Lowest level of a quantum-well structure with 250 meV barriers

In this cross-section the outer rectangles reach to infinity. The inner columns are 5, 4 and 3 nm wide, and the inner rows, from the top, 3 and 3 nm high.

  1   [2]   3    4    5
 [6]  [7]  [8]  [9]  10
 11  [12]  13  [14]  15
 16   17   18   19   20

Brackets mark the well material, with V = 0 and effective mass m = 0.045. Elsewhere V = 250 meV and m = 0.08. Bound the lowest level E of −∇·c∇ + V in the plane, where c = (38.1/m) meV·nm², and its binding energy below the continuum of the quantum wells. Then bound the probabilities of some well-occupied rectangles.

Bounds, including those on the binding energy and probabilities, are rounded outwards (lower ones down, upper ones up). Gaps, binding energies and the probabilities' ranges come from the printed bounds.

In meV and nm, c = 846.7 in the well and 476.3 outside. Motion along any one column or row costs at least that line's one-dimensional lowest level ε.

line | well widths | ε ≥
column 1, 6, 11, 16 | 3 nm | 136
column 2, 7, 12, 17 | unbounded | 0
column 3, 8, 13, 18 | 3 nm | 136
column 4, 9, 14, 19 | 6 nm | 71.3
column 5, 10, 15, 20 | no well | 250
row 1, 2, 3, 4, 5 | 5 nm | 86.6
row 6, 7, 8, 9, 10 | unbounded | 0
row 11, 12, 13, 14, 15 | 5 nm and 3 nm | 85.9
row 16, 17, 18, 19, 20 | no well | 250

The outermost lines put the continuum's edge between 86.6814 and 86.6815. With ε as the potential along the other axis, and the smaller c throughout, the adiabatic bound is E ≥ 56.8 by columns and 66.9 by rows. Hard walls around a 5 nm strip give E ≤ 846.7×π²/25 ≤ 334.3, too high to show binding.

Hersch's method gives each shared border its own number p, and adds p∫ψ² over that border to the energy on one side and −p∫ψ² on the other, which changes nothing in total. Each rectangle then separates into intervals with these Robin coefficients at their ends (c∂ψ/∂n + pψ = 0), and E is at least the lowest rectangle's level. The table gives each interval's two coefficients and its ground state, with rounded constants and coordinates measured within the rectangle, and adds up the exact levels, each rounded down.

rectangle | x ends: ground state | y ends: ground state | level ≥
1 | (open, −260): exp(0.546x) | (−100, open): exp(−0.210y) | 250 − 142.0 − 21.0 = 87.0
2 | (260, 270): cos(0.314x − 0.77) | (−35, open): exp(−0.0413y) | 83.3 − 1.5 = 81.8
3 | (−270, 130): cosh(0.571(4−x) + 0.52) | (−70, open): exp(−0.147y) | 250 − 155.4 − 10.3 = 84.3
4 | (−130, 225): sinh(0.229(3−x) + 0.53) | (−260, open): exp(−0.546y) | 250 − 25.0 − 142.0 = 83.0
5 | (−225, open): exp(−0.472x) | (−170, open): exp(−0.357y) | 250 − 106.3 − 60.7 = 83.0
6 | (open, −115): exp(0.136x) | (235, 100): cos(0.340y − 0.68) | −15.7 + 97.7 = 82.0
7 | (115, 100): cos(0.214x − 0.57) | (105, 35): cos(0.227y − 0.50) | 38.7 + 43.5 = 82.2
8 | (−100, 210): sin(0.0521(4−x) + 0.21) | (200, 70): cos(0.307y − 0.66) | 2.2 + 79.5 = 81.7
9 | (−210, 320): sinh(0.212(3−x) + 0.63) | (160, 260): cos(0.380y − 0.46) | −38.0 + 122.3 = 84.3
10 | (−320, open): exp(−0.672x) | (25, 170): cos(0.328y − 0.16) | 250 − 215.1 + 51.3 = 86.2
11 | (open, −150): exp(0.315x) | (215, −235): cosh(0.496y + 1.5) | 250 − 47.3 − 117.1 = 85.6
12 | (150, 180): cos(0.258x − 0.60) | (325, −105): sin(0.176y + 0.43) | 56.4 + 26.1 = 82.5
13 | (−180, −35): cosh(0.418(4−x) − 0.18) | (200, −200): exp(0.420y) | 250 − 83.3 − 84.0 = 82.7
14 | (35, 310): cos(0.324x − 0.13) | (325, −160): sinh(0.0797y + 0.21) | 89.0 − 5.4 = 83.6
15 | (−310, open): exp(−0.651x) | (210, −25): sin(0.275y + 0.56) | 250 − 201.8 + 35.9 = 84.1
16 | (open, −180): exp(0.378x) | (open, −215): exp(0.451y) | 250 − 68.1 − 97.1 = 84.8
17 | (180, 180): cos(0.337x − 0.84) | (open, −325): exp(0.682y) | 250 + 54.0 − 221.8 = 82.2
18 | (−180, −30): cosh(0.416(4−x) − 0.15) | (open, −200): exp(0.420y) | 250 − 82.6 − 84.0 = 83.4
19 | (30, 185): cos(0.343x − 0.18) | (open, −325): exp(0.682y) | 250 + 56.0 − 221.8 = 84.2
20 | (−185, open): exp(−0.388x) | (open, −210): exp(0.441y) | 250 − 71.9 − 92.6 = 85.5

Hence E ≥ 81.7, set by rectangle 8. Subdividing tightens this. Each row below uses the optimal p on its grid for the lower bound, and Rayleigh–Ritz with piecewise biquadratic functions for the upper one. Those end in exponential tails.

parts per inner side | per open side | numbers p | lower | upper | gap/binding | time
1 | 1 | 31 | 82.54 | 92.58 | 810% | 6 ms
2 | 2 | 142 | 85.05 | 86.20 | 93% | 30 ms
4 | 4 | 604 | 85.33 | 85.47 | 11% | 80 ms
8 | 8 | 2488 | 85.411 | 85.445 | 2.7% | 0.3 s
16 | 17 | 10676 | 85.4338 | 85.4421 | 0.67% | 1.9 s

It binds by 1.2393 to 1.2477 meV (the table divides by the first), where the adiabatic bound allows 19.8 and the certificate 5.0.

Add a potential ±v where the ground state has probability P. As a trial state it gives E(±v) ≤ E ± vP, so with E ≤ 85.4421, Hersch's lower bounds on E(+v) and E(−v) confine P.

place | v | E(+v) ≥ | E(−v) ≥ | proved range of P | best trial state
2 | 2 | 86.5494 | 84.1985 | 55.3% to 62.2% | 59.0%
7 | 5 | 85.9383 | 84.7827 | 9.9% to 13.2% | 11.5%
1 | 5 | 85.7426 | 85.0708 | 6.0% to 7.5% | 6.7%
3 | 5 | 85.7358 | 85.0782 | 5.8% to 7.3% | 6.6%
the barrier | 5 | 86.2273 | 84.5834 | 15.7% to 17.2% | 16.5%